Umbrella motion of bromoamine

Let x measure the pyramidal distortion at N in bromoamine (SMILES NBr), as mass-weighted distance from planarity along a relaxed path, in units of 0.94 √u Å. In cm⁻¹, on the whole line,

H = −19.1 d²/dx² + V, V = −8195x² + 4515x⁴.

V was fitted to CCSD(T)/def2-TZVPP energies for |x| ≤ 1.2 (rms error 100 cm⁻¹); the rounded numbers define H. Bound the lowest even and odd levels, E₀ and E₁, and their difference δ. All claims are about this model, not about experiment.

Bounds, including derived ones and any figure marked "at most", are rounded outwards (lower ones down, upper ones up). Widths, ratios and the percentage come from the printed numbers.

V has minima of −3718.6 at x = ±0.953, with harmonic quantum 1119. A tangent to V as a function of x² is an oscillator that lies under it:

V ≈ −3724.1 + 6.046x² + 4515(x² − 0.9082)².

Dropping the last term gives E₀ ≥ −3714, from −3724.1 + √(19.1·6.046). That falls short of the best upper bound below by 99% of the zero-point energy, 548.5. The tangent at x² = 0.913 gives E₁ ≥ −3672, from −3763.6 + 3√(19.1·49.39).

Bazley and Fox keep part of what was dropped: R² ≥ RPR for any projector P. For that take

V = −14628.6 + 8059x² + 4515(x² − 1.8)².

Its oscillator has states |n⟩ at −14628.6 + 392.335(2n + 1), and R = x² − 1.8 has ⟨n|R|n⟩ = 0.02434(2n + 1) − 1.8 and ⟨n + 2|R|n⟩ = 0.02434√((n + 1)(n + 2)). The rest of V is 4515R². With P on the first N states of a given parity, only finitely many levels move. For N = 1, R|0⟩ = −1.776|0⟩ + 0.03442|2⟩, so the even block is

[−0.6, −276.0; −276.0, −12661.6],

with lowest eigenvalue at least −12668; the first unmoved even level is −11100. The smaller of the two bounds E₀, and is still below the tangent bound. Upper ends in the table are Ritz values in the same N + 1 states.

N | E₀ | E₁ | δ | width/final δ | time
1 | [−12668, −492] | [−11885, −802] | [−11393, 11866] | 9.4×10⁷ | 10 ms
3 | [−9542, −1862] | [−8764, −2157] | [−6902, 7385] | 5.8×10⁷ | 10 ms
6 | [−4934, −3042] | [−4202, −3106] | [−1160, 1828] | 1.2×10⁷ | 10 ms
9 | [−3173.1, −3170.0] | [−3171.7, −3170.0] | [−1.7, 3.1] | 19000 | 10 ms
12 | [−3170.1221, −3170.1140] | [−3170.1177, −3170.1141] | [−0.004, 0.008] | 49 | 20 ms
15 | [−3170.114762, −3170.114740] | [−3170.1144985, −3170.1144961] | [0.000241, 0.000266] | 0.10 | 20 ms
18 | [−3170.11474291, −3170.11474288] | [−3170.11449650, −3170.11449646] | [0.000246380, 0.000246450] | 0.00028 | 30 ms
21 | [−3170.11474289, −3170.11474288] | [−3170.11449648, −3170.11449647] | [0.000246400, 0.000246420] | 8.1×10⁻⁵ | 30 ms

The two brackets separate at N = 15. At N = 9 the lower bound on E₀ is off by at most 3.0 and the upper one by at most 0.12. The last row also gives E₂ in [−2121.6590, −2121.6589] and E₃ in [−2121.6185, −2121.6184]. Since E₀ < V(0) = 0, the ground state of bromoamine dips at planarity; the higher eigenvalues of the last row's matrices show that exactly 8 levels lie below the barrier. The splitting is 7.3868 to 7.3875 MHz. E₃ − E₂ is 160 times δ. The semiclassical estimate 1119·exp(−14.173)/√(eπ) = 0.000268, with the barrier integral at the harmonic level, is 1.09 times δ.

With the same V and other masses, and R chosen afresh for each:

change | kinetic coefficient | N | E₀ | δ | lower end/0.000246400
D for H throughout | 11.9 | 25 | [−3283.77, −3283.76] | [1.9574×10⁻⁶, 1.9575×10⁻⁶] | 0.00794
T for H throughout | 9.25 | 30 | [−3334.50, −3334.49] | [9.0751×10⁻⁸, 9.0752×10⁻⁸] | 0.000368

Gaps and ratios use the printed bounds unless stated. Intermediate decimals and uncertified values are each rounded from full precision. The final bounds are the row N = 21, and the worked block is the row N = 1.